Barta and Temple with polynomials for a Coulomb-plus-quadratic potential in a disc

(a) A particle in the unit disc, with ψ = 0 on the boundary, has H = −∇² + V with V = 1/r − 12r² (ħ²/2m = 1). E₀ is its lowest energy with angular momentum ℓ = 1. Enclose E₀.
(b) As in (a), with V = 3/r − 12r².
(c) As in (a), with V = 4/r − 12r².

Bounds are rounded outwards (lower ones down, upper ones up), the second level without V is rounded down, and energy variances are rounded up. Gaps and percentages come from the rounded numbers as printed.

(a) Writing ψ = re^(iθ)f(r) makes f a radial function in 4 dimensions, with ∇²f = f″ + 3f′/r and weight r³.

If f > 0 inside, Barta's inequality gives E₀ ≥ inf U, where U = Hf/f.

For f = (1 − r)(1 + r) = 1 − r², Hf = 1/r + 8 − r − 12r² + 12r⁴, and
  r(1 − r)(1 + r)(U − 19/2) = 1 − 3r/2 − r² − 5r³/2 + 12r⁵ = r(r − 1/2)²(13/2 + 12r + 12r²) + (5/2)(r − 5/8)² + 3/128 ≥ 0
so E₀ ≥ 19/2 = 9.5.

For f = (1 − r)(1 + 4r/3 − r²) = 1 + r/3 − 7r²/3 + r³, Hf = 19 − 52r/3 − 11r² − 4r³ + 28r⁴ − 12r⁵, and
  (1 − r)(3 + 4r − 3r²)(U − 11) = 24 − 63r + 44r² − 45r³ + 84r⁴ − 36r⁵ = (r − 2/3)²[36r²(1 − r) + 19r + 1271/24] + (3/8)(r − 10/9)² ≥ 0
so E₀ ≥ 11.

Without V the second level of this sector is j² > 49, with j the second zero of the Bessel function of order 1. As
  r(V + 11) = 1 + 11r − 12r³ = (1 − r)(1 + 12r + 12r²) ≥ 0
H's second level is E₁ ≥ 49 − 11 = 38 = ρ. If E₁ ≥ ρ, then (H − E₀)(H − ρ) ≥ 0, so a state of mean energy η < ρ and variance σ² gives Temple's bounds η − σ²/(ρ − η) ≤ E₀ ≤ η.

For f = 1 + 3r/4 − 13r²/4 + 3r³/2, (H − 13)f = −5/(4r) + 55/4 − 71r/2 + 127r²/4 − 57r³/2 + 39r⁴ − 18r⁵. Averaging over the normalized measure, ⟨rⁿ⟩ = 4/(n + 4). Then
  ‖f‖² = ⟨1 + 3r/2 − 95r²/16 − 15r³/8 + 205r⁴/16 − 39r⁵/4 + 9r⁶/4⟩ = 1 + 6/5 − 95/24 − 15/14 + 205/32 − 13/3 + 9/10 = 481/3360
  (f, (H − 13)f) = ⟨−5/(4r) + 205/16 − 169r/8 − 663r²/16 + 2101r³/16 − 2221r⁴/16 + 303r⁵/2 − 183r⁶ + 117r⁷ − 27r⁸⟩ = −5/3 + 205/16 − 169/10 − 221/8 + 2101/28 − 2221/32 + 202/3 − 366/5 + 468/11 − 9 = −2621/36960
  ‖(H − 13)f‖² = ⟨25/(16r²) − 275/(8r) + 4445/16 − 8445r/8 + 17637r²/8 − 6271r³/2 + 66385r⁴/16 − 20295r⁵/4 + 18267r⁶/4 − 3366r⁷ + 2547r⁸ − 1404r⁹ + 324r¹⁰⟩ = 25/8 − 275/6 + 4445/16 − 1689/2 + 5879/4 − 12542/7 + 66385/32 − 2255 + 18267/10 − 1224 + 849 − 432 + 648/7 = 1487/3360
so η = 13 + (−2621/36960)/(481/3360) = 66162/5291 and σ² = (1487/3360)/(481/3360) − (2621/5291)² < 2.85. Thus E₀ ≥ 66162/5291 − 2.85/(38 − 66162/5291) > 12.392.

So 12.392 ≤ E₀ ≤ 12.505, a gap of 0.76% of the kinetic energy (14.9). Numerically (uncertified) E₀ ≈ 12.4848. On the same scale the lower bounds 9.500, 11.000 and 12.392 miss it by 20%, 10% and 0.62%, and the upper by 0.14%.

(b) For f = (1 − r)(1 + r) = 1 − r², Hf = 3/r + 8 − 3r − 12r² + 12r⁴, and
  r(1 − r)(1 + r)(U − 329/25) = 3 − 129r/25 − 3r² + 29r³/25 + 12r⁵ = (r − 3/5)²(801/125 + 353r/25 + 72r²/5 + 12r³) + (294/125)(r − 19/35)² ≥ 0
so E₀ ≥ 329/25 = 13.16.

For f = (1 − r)(1 + 2r − r²) = 1 + r − 3r² + r³, Hf = 27 − 24r − 9r² − 12r³ + 36r⁴ − 12r⁵, and
  (1 − r)(1 + 2r − r²)(U − 14) = 13 − 38r + 33r² − 26r³ + 36r⁴ − 12r⁵ = r(r − 2/3)²[r(20 − 12r) + 6] + (289/9)(r − 183/289)² + 36/289 ≥ 0
so E₀ ≥ 14.

As
  r(V + 9) = 3 + 9r − 12r³ = (1 − r)(3 + 12r + 12r²) ≥ 0
H's second level is E₁ ≥ 49 − 9 = 40 = ρ.

For f = 1 − r², (H − 17)f = 3/r − 9 − 3r + 5r² + 12r⁴. Averaging over the normalized measure, ⟨rⁿ⟩ = 4/(n + 4). Then
  ‖f‖² = ⟨1 − 2r² + r⁴⟩ = 1 − 4/3 + 1/2 = 1/6
  (f, (H − 17)f) = ⟨3/r − 9 − 6r + 14r² + 3r³ + 7r⁴ − 12r⁶⟩ = 4 − 9 − 24/5 + 28/3 + 12/7 + 7/2 − 24/5 = −11/210
  ‖(H − 17)f‖² = ⟨9/r² − 54/r + 63 + 84r − 81r² + 42r³ − 191r⁴ − 72r⁵ + 120r⁶ + 144r⁸⟩ = 18 − 72 + 63 + 336/5 − 54 + 24 − 191/2 − 32 + 48 + 48 = 147/10
so η = 17 + (−11/210)/(1/6) = 584/35 and σ² = (147/10)/(1/6) − (11/35)² < 88.2. Thus E₀ ≥ 584/35 − 88.2/(40 − 584/35) = 122833/9520 > 12.90.

So 14.00 ≤ E₀ ≤ 16.69, a gap of 18% of the kinetic energy (15.2). Numerically (uncertified) E₀ ≈ 16.275. On the same scale the lower bounds 13.16, 14.00 and 12.90 miss it by 20%, 15% and 22%, and the upper by 2.7%.

(c) For f = (1 − r)(1 + r) = 1 − r², Hf = 4/r + 8 − 4r − 12r² + 12r⁴, and
  r(1 − r)(1 + r)(U − 74/5) = 4 − 34r/5 − 4r² + 14r³/5 + 12r⁵ = (r − 3/5)²(1399/1750 + 394r/25 + 72r²/5 + 12r³) + (125/14)(r − 403/625)² ≥ 0
so E₀ ≥ 74/5 = 14.8.

For f = (1 − r)(1 + 2r − r²) = 1 + r − 3r² + r³, Hf = 1/r + 28 − 27r − 8r² − 12r³ + 36r⁴ − 12r⁵, and
  r(1 − r)(1 + 2r − r²)(U − 78/5) = 1 + 62r/5 − 213r²/5 + 194r³/5 − 138r⁴/5 + 36r⁵ − 12r⁶ = (r − 2/3)²[r³(20 − 12r) + 22r²/5 + 322r/9 + 31/27] + 2(r − 133/270)² + 161/36450 ≥ 0
so E₀ ≥ 78/5 = 15.6.

As
  r(V + 8) = 4 + 8r − 12r³ = (1 − r)(4 + 12r + 12r²) ≥ 0
H's second level is E₁ ≥ 49 − 8 = 41 = ρ.

For f = 1 − r², (H − 19)f = 4/r − 11 − 4r + 7r² + 12r⁴. Averaging over the normalized measure, ⟨rⁿ⟩ = 4/(n + 4). Then
  ‖f‖² = ⟨1 − 2r² + r⁴⟩ = 1 − 4/3 + 1/2 = 1/6
  (f, (H − 19)f) = ⟨4/r − 11 − 8r + 18r² + 4r³ + 5r⁴ − 12r⁶⟩ = 16/3 − 11 − 32/5 + 12 + 16/7 + 5/2 − 24/5 = −17/210
  ‖(H − 19)f‖² = ⟨16/r² − 88/r + 89 + 144r − 138r² + 40r³ − 215r⁴ − 96r⁵ + 168r⁶ + 144r⁸⟩ = 32 − 352/3 + 89 + 576/5 − 92 + 160/7 − 215/2 − 128/3 + 336/5 + 48 = 1033/70
so η = 19 + (−17/210)/(1/6) = 648/35 and σ² = (1033/70)/(1/6) − (17/35)² < 88.4. Thus E₀ ≥ 648/35 − 88.4/(41 − 648/35) > 14.58.

So 15.60 ≤ E₀ ≤ 18.52, a gap of 19% of the kinetic energy (15.4). Numerically (uncertified) E₀ ≈ 18.129. On the same scale the lower bounds 14.80, 15.60 and 14.58 miss it by 22%, 16% and 23%, and the upper by 2.5%.